The best shape of cluster for the infinite-U Hubbard model on the stacked kagome lattice at n = 1/2

Spin-½ electrons move on an infinite three-dimensional lattice with sites A, B and C in each cell, and the operators c are projected so that no site is doubly occupied. Each cell's bonds, with the far end's cell offset in brackets, are of two types:
  α: A–B, A–C, B–C, B–A(1,0,0), C–A(0,1,0), B–C(1,−1,0)
  β (between layers): A–A(0,0,1), B–B(0,0,1), C–C(0,0,1)
Each site has six bonds.

  H = −Σ_bonds t T_ij,

with T_ij = Σ_σ (c†_iσ c_jσ + h.c.) and n_i = n_i↑ + n_i↓. Here t = −1. There are n = 1/2 electrons per site, or 3/2 per cell, and e is the ground-state energy per site.

Which of these clusters of six sites gives the highest lower bound on e? Sites are named by position, so B100 is site B of cell (1,0,0).
  (a) A000 B000 A001 A002 A003 A004
  (b) A012 B012 C100 C101 C102 C103
  (c) B000 C000 B001 A010 B010 A100
  (d) A010 A011 B011 B012 C100 C101
  (e) A000 B000 C000 A001 A002 A003
  (f) B010 A011 B011 C011 B012 C101
  (g) A010 B010 C010 B011 C100 A110
  (h) A010 B010 A011 B011 C100 C101
  (i) A000 B000 C000 A001 B001 C001

Bounds are rounded outwards (lower ones down, upper ones up). Gaps come from the printed numbers.

Averaging a ground state over the lattice's symmetries keeps its energy and gives equivalent terms equal means. All sites are equivalent. So if a cluster operator h has the same total coefficient, for each type of term, as one cell of H − μ Σ n_i, then 3e − 1.5μ = ⟨h⟩, which is at least the lowest level λ of h over all sectors of particle number and Sᶻ. Each bound has its own best μ, and a cluster's means refer to a mixture of the lowest states of h with the right density. A cell has six α bonds and three β bonds, so with the sites numbered as listed, equal weights are:
cluster | bonds | shape | weight of a bond (α, β) | of a site
(a) | α 12, β 13 34 45 56 | path | 6, 3/4 | 1/2
(b) | α 12 25, β 34 45 56 | tree | 3, 1 | 1/2
(c) | α 12 16 24 45, β 13 | tree | 3/2, 3 | 1/2
(d) | α 23 36, β 12 34 56 | tree | 3, 1 | 1/2
(e) | α 12 13 23, β 14 45 56 | triangle, three dangling sites | 2, 1 | 1/2
(f) | α 23 24 34 36, β 13 35 | triangle, three dangling sites | 3/2, 3/2 | 1/2
(g) | α 12 13 23 25 26 56, β 24 | two triangles, one dangling site | 1, 3 | 1/2
(h) | α 12 25 34 46, β 13 24 56 | two 4-rings | 3/2, 1 | 1/2
(i) | α 12 13 23 45 46 56, β 14 25 36 | two triangles, three 4-rings | 1, 1 | 1/2

Upper bounds come from trial states. Uncorrelated sites, filled at random, have energy 0. A Fermi sea with one fixed spin direction on each site (a net spin of 0.25 per site) gives e ≤ −0.9992. Separate rods holding 2/3 of the bonds, in matrix-product states of bond dimension 50, give e ≤ −0.8856. A gap is the distance from a lower bound to −0.9992, relative to the energy 0.9992 gained over the uncorrelated sites.

Each bound is at its best μ. N lists the particle numbers in one optimal mixture, with uncertified probabilities.
cluster | equal weights | optimized weights | gap | N | seconds
(a) | −2.5731 | −2.2361 | 124% | 2 (0.284), 3 (0.442), 4 (0.263), 5 (0.011) | 0.6
(b) | −2.0651 | −1.9494 | 95% | 3 | 0.3
(c) | −2.0259 | −1.9184 | 92% | 2 (0.01), 3 (0.98), 4 (0.01) | 0.2
(d) | −1.9292 | −1.8981 | 90% | 3 | 0.1
(e) | −1.8782 | −1.6135 | 61% | 3 | 0.3
(f) | −1.6801 | −1.4979 | 50% | 2 (0.277), 3 (0.446), 4 (0.277) | 0.2
(g) | −1.8266 | −1.5323 | 53% | 3 | 0.1
(h) | −1.8038 | −1.7460 | 75% | 3 | 0.1
(i) | −1.4635 | −1.4635 | 46% | 3 | <0.1

Cluster (i) is best either way. Reweighting helps (a) most, by 0.3370.

The weights of (a), at μ = 0, round to
  h = 6 T_12 + 3 T_13.
With 0, 1, 2, … electrons the lowest levels are about 0.00, −6.708, −6.708, −6.708, −6.708, −6.708, 0.00. The proved minimum gives e ≥ −6.7083/3 = −2.2361.

The weights of (f), at μ = −0.4, round to
  h = 4.19(T_23 + T_34)/2 + 0.92 T_24 + 0.89 T_36 + 3(T_13 + T_35)/2 − 0.51(n_1 + n_5)/2 + 1.44(n_2 + n_4)/2 + 0.47 n_3 − 0.2 n_6.
The levels are about 0.00, −3.17, −3.893, −3.892, −3.896, −3.37, 1.20. The proved minimum gives e ≥ [−3.8963 − 0.4 × 1.5]/3 ≥ −1.4988. A separate certificate, not shown, has less rounded coefficients, and its own minimum over all particle numbers gives −1.4979.

For (i) the weights, at μ = −0.45, round to
  h = 6(T_12 + T_13 + T_23 + T_45 + T_46 + T_56)/6 + 3(T_14 + T_25 + T_36)/3 + 1.35(n_1 + n_2 + n_3 + n_4 + n_5 + n_6)/6.
The levels are about 0.00, −1.78, −3.55, −3.715, −3.714, −1.88, 1.35. The proved minimum gives e ≥ [−3.7155 − 0.45 × 1.5]/3 = −1.4635.

The gap 0.4643 of (i) splits among the terms of H by the difference of their uncertified means:
term | coefficient per site | mean in the bound | in the best trial state | part of the gap
T_ij on α bonds | 2 | −0.3930 | −0.3624 | 0.061
T_ij on β bonds | 1 | −0.6774 | −0.2744 | 0.403

Two shapes can share H, each adding its own λ. Pairing (i) with (f) gives −1.4630 and with (a) −1.4634, and pairing it with (b), (c), (d), (e), (g) or (h) gains nothing at this precision.

Result: −1.4630 ≤ e ≤ −0.9992, a gap of 46%. The lower bound comes from pairing (i) with (f), by a separate certificate that is not shown.